A one-dimensional atom A₂BC with contact forces

The real line holds two bosons A of mass 1 and charge −1, one particle B of mass 9 and charge −1 and a fixed centre C of charge 6. H = Σpᵢ²/2mᵢ + Σgᵢⱼδ(xᵢ − xⱼ) over six pairs (ħ = 1), with the charges' products g(AA) = 1, g(AB) = 1, g(AC) = −6 and g(BC) = −6. Is A₂BC stable, and where is the bottom E of its spectrum?

Decimal bounds, including those on the margin of stability, are rounded outwards (lower ones down, upper ones up). Percentages come from the printed bounds.

A pair of reduced mass μ has the cusp exp(−κ|x|), with κ = −μg: κ(AA) = −1 × 1/2 = −1/2, κ(AB) = −1 × 9/10 = −9/10, κ(AC) = 6 × 1 = 6 and κ(BC) = 6 × 9 = 54. So AC is bound at −½ × 6 × 6 = −18 and BC is bound at −½ × 54 × 6 = −162.

Share each particle's kinetic energy equally among its attractive pairs (one for A, one for B), which then have reduced masses μ(AC) = 1 and μ(BC) = 9. Dropping the AA and AB repulsion leaves E ≥ −Σμg²/2 = −198.

Barta: E is at least the least Hψ/ψ of any positive ψ. The product ψ of the six cusps cancels every δ, and decays in each gap at the rate a = Σκ of the pairs spanning it. With vᵢ = −∂ᵢ ln ψ/mᵢ, the six orderings up to reflection have
ordering | a | v | Hψ/ψ = −Σ½mv² | probability, rounded to sum to 1
AABC | 23/5, 51/5, 66 | −23/5, −28/5, −31/5, 0 | −529/50 − 392/25 − 8649/50 = −4981/25 | 0.1934
AACB | 23/5, 51/5, 261/5 | −23/5, −28/5, 0, 29/5 | −529/50 − 392/25 − 7569/50 = −4441/25 | 0.2445
ABAC | 23/5, 293/5, 66 | −23/5, −6, −37/5, 0 | −529/50 − 162 − 1369/50 = −4999/25 | 0.0337
ABCA | 23/5, 293/5, 23/5 | −23/5, −6, 0, 23/5 | −529/50 − 162 − 529/50 = −4579/25 | 0.4829
ACAB | 23/5, 293/5, 261/5 | −23/5, 0, 32/5, 29/5 | −529/50 − 512/25 − 7569/50 = −4561/25 | 0.0425
BAAC | 261/5, 293/5, 66 | −29/5, −32/5, −37/5, 0 | −7569/50 − 512/25 − 1369/50 = −4981/25 | 0.0030
The least value, in ABAC, proves E ≥ −4999/25 = −199.9600. The probabilities go as 1/Πa, and averaging with their unrounded values gives E ≤ −185.5023.

The v need not be a gradient. Squaring ∂ᵢ + mᵢvᵢ proves E ≥ −max Σ½mv² whenever the separation speeds of two neighbours, before and after their exchange, add up to at least −2g: −2 for AA, −2 for AB, 12 for AC and 12 for BC. The centre C keeps v = 0. The optimum rounds to this, with v reversed and negated in mirror images.
ordering | v | Σ½mv²
AABC | −4.26, −5.26, −6.01, 0 | 185.44805
AACB | −4.41, −5.41, 0, 5.99 | 185.81855
ABAC | −4.41, −5.79, −7.04, 0 | 185.3633
ABCA | −4.77, −6, 0, 4.96 | 185.67725
ACAB | −4.79, 0, 6.59, 5.82 | 185.6119
BAAC | −5.59, −6.21, −7.21, 0 | 185.89055
In ABCA, for instance, AB has −1.23 − 0.77 = −2 with BACA, BC has 6 + 6 = 12 with ACBA and CA has 4.96 + 7.04 = 12 with ABAC. Hence E ≥ −185.89055.

For an upper bound, let the rate in a gap depend freely on the two groups that it separates: a = 4.7 for A–ABC, 52.8 for B–A₂C, 65.2 for C–A₂B, 10.1 for A₂–BC and 58.7 for AB–AC.
ordering | probability | v | Σ½mv² | contacts Σga
AABC | 0.1991 | −4.7, −5.4, −551/90, 0 | 194.3 | 4.7 + 10.1 − 391.2 = −376.4
AACB | 0.2459 | −4.7, −5.4, 0, 88/15 | 180.5 | 4.7 − 60.6 − 316.8 = −372.7
ABAC | 0.0343 | −4.7, −6, −6.5, 0 | 194.2 | 4.7 + 58.7 − 391.2 = −327.8
ABCA | 0.4753 | −4.7, −6, 0, 4.7 | 184.1 | 4.7 − 352.2 − 28.2 = −375.7
ACAB | 0.0423 | −4.7, 0, 5.9, 88/15 | 183.3 | −28.2 − 352.2 + 52.8 = −327.6
BAAC | 0.0031 | −88/15, −5.9, −6.5, 0 | 193.4 | 52.8 + 58.7 − 391.2 = −279.7
The unrounded entries give E ≤ −185.5506, and sums of 3, 8 and 24 such functions, with identical particles told apart and then symmetrized, give −185.5642, −185.5878 and −185.5982 (1.1 s).

Against E ≤ −185.5982, relative gaps are 6.7% for shared kinetic energy, 7.7% for Barta and 0.028% for the unrounded v, whose bound is −185.6508 (20 ms). Dropping the AA repulsion lowers that to −188.020. Dropping the AB repulsion lowers that to −195.186. Uncertified, the optimum's multipliers (and the trial state) give probability 0.458 (0.469) to ABCA, 0.250 (0.247) to AACB and 0.212 (0.205) to AABC, the trial state's three likeliest orderings, while ⟨δ⟩ is 2.18 (2.24) for AA, 4.36 (4.38) for AB, 4.92 (4.92) for AC and 53.85 (53.86) for BC.

The same bound on the fragments gives thresholds of at least −175.0095 for A + ABC, −162 for A₂ + BC, at least −33.1877 for B + A₂C, −18 for AB + AC and 0 for C + A₂B. So A₂BC is stable, by at least 10.5887, or about 5.7% of |E|.